Local energies of the spin-1 XX chain with a field along z and biquadratic exchange

Each site n ∈ ℤ has a spin Sₙ of length 1 (ħ = 1), and

H = Σₙ [SˣₙSˣₙ₊₁ + SʸₙSʸₙ₊₁ − Sᶻₙ + 0.5 (Sₙ·Sₙ₊₁)²].

Bound the ground-state energy per site, e, by Barta's inequality with Jastrow functions.

Bounds are rounded outwards (lower ones down, upper ones up), but values after ≈ are rounded to the nearest. Gaps come from the printed bounds.

No pattern of turns by π about z, repeating every one or two sites, makes all off-diagonal elements negative. So replace each by minus its size, which gives an energy e′ ≤ e. The gaps below include e − e′. The ground state is then nonnegative, so for any ψ > 0, e′ is an average of the local energy Hψ/ψ per site over configurations, and at least its minimum. For spins of length s and z component m, put ψ = φ Π √binomial(2s, s + m). A step from m to m ± 1 then contributes s ∓ m in place of a square root. In patterns, +, 0 and − are m = 1, 0 and −1.

For φ = 1 the local energy is −0.5 on the repeated pattern +, 0.5 on 0, 1.5 on −, −1 on +0, −5/6 on ++0 and −0.75 on +++0, and a search of all patterns finds nothing lower than −1.

For φ = Πₙ u^(SᶻₙSᶻₙ₊₁), lowering Sᶻₙ and raising Sᶻₙ₊₁ multiplies φ by u^(−Sᶻₙ₋₁ + Sᶻₙ − Sᶻₙ₊₁ + Sᶻₙ₊₂ − 1); lowering Sᶻₙ twice and raising Sᶻₙ₊₁ twice, by u^(−2Sᶻₙ₋₁ + 2Sᶻₙ₊₂) (with the values before the move).

pattern | local energy | at u = 4/5
+ | −0.5 | −0.5000
0 | 1 − 0.5u⁻¹ | 0.3750
− | 1.5 | 1.5000
+0 | −u | −0.8000
++0 | −5/6 | −0.8333
+++0 | −0.75 | −0.7500

Each piece of the local energy depends on at most four consecutive spins, so a configuration is a path through overlapping words, and the lowest is a cycle. The table shows a few, including the lowest from a search of them all, the pattern ++0, so e ≥ −5/6 ≈ −0.8333.

A matrix-product state of bond dimension 32 gives e ≤ −0.708. Each row below optimizes one factor for every product of z components of its type, but for the conserved total, whose factor affects only ⟨H⟩. The factors printed above were simplified, so a row of the same type can do better. A gap is the distance to −0.708 as a fraction of that bound's depth below the infinite-temperature energy of 2/3.

products | factors | e ≥ | gap | some lowest patterns | time
one site | 1 | −1 | 21% | +0 | 0.01 s
pairs, distance ≤ 1 | 2 | −5/6 | 9.1% | +0, ++0 | 0.01 s
pairs, distance ≤ 2 | 3 | −0.821 | 8.2% | ++0, ++0+0, ++0−0 | 0.01 s
pairs, distance ≤ 3 | 4 | −0.821 | 8.2% | +0, ++0, ++0+0 | 0.04 s
pairs, distance ≤ 4 | 5 | −0.818 | 8.0% | ++0+0+0, ++0++0+0+0, ++0++0−0+0 | 0.5 s
degree ≤ 4, distance ≤ 2 | 13 | −0.75001 | 3.1% | ++0, +++0, +++00 | 0.07 s
degree ≤ 4, distance ≤ 3 | 26 | −0.740 | 2.3% | ++0, ++++−, +++00 | 0.5 s

So local energies and that state give −0.740 ≤ e ≤ −0.708. The lower bound comes from the optimized factors of the row “degree ≤ 4, distance ≤ 3”, by a separate certificate that is not printed. For comparison, locally translation-invariant density matrices on five spins give e ≥ −0.737 (0.2 s). Altogether, with those density matrices, −0.737 ≤ e ≤ −0.708.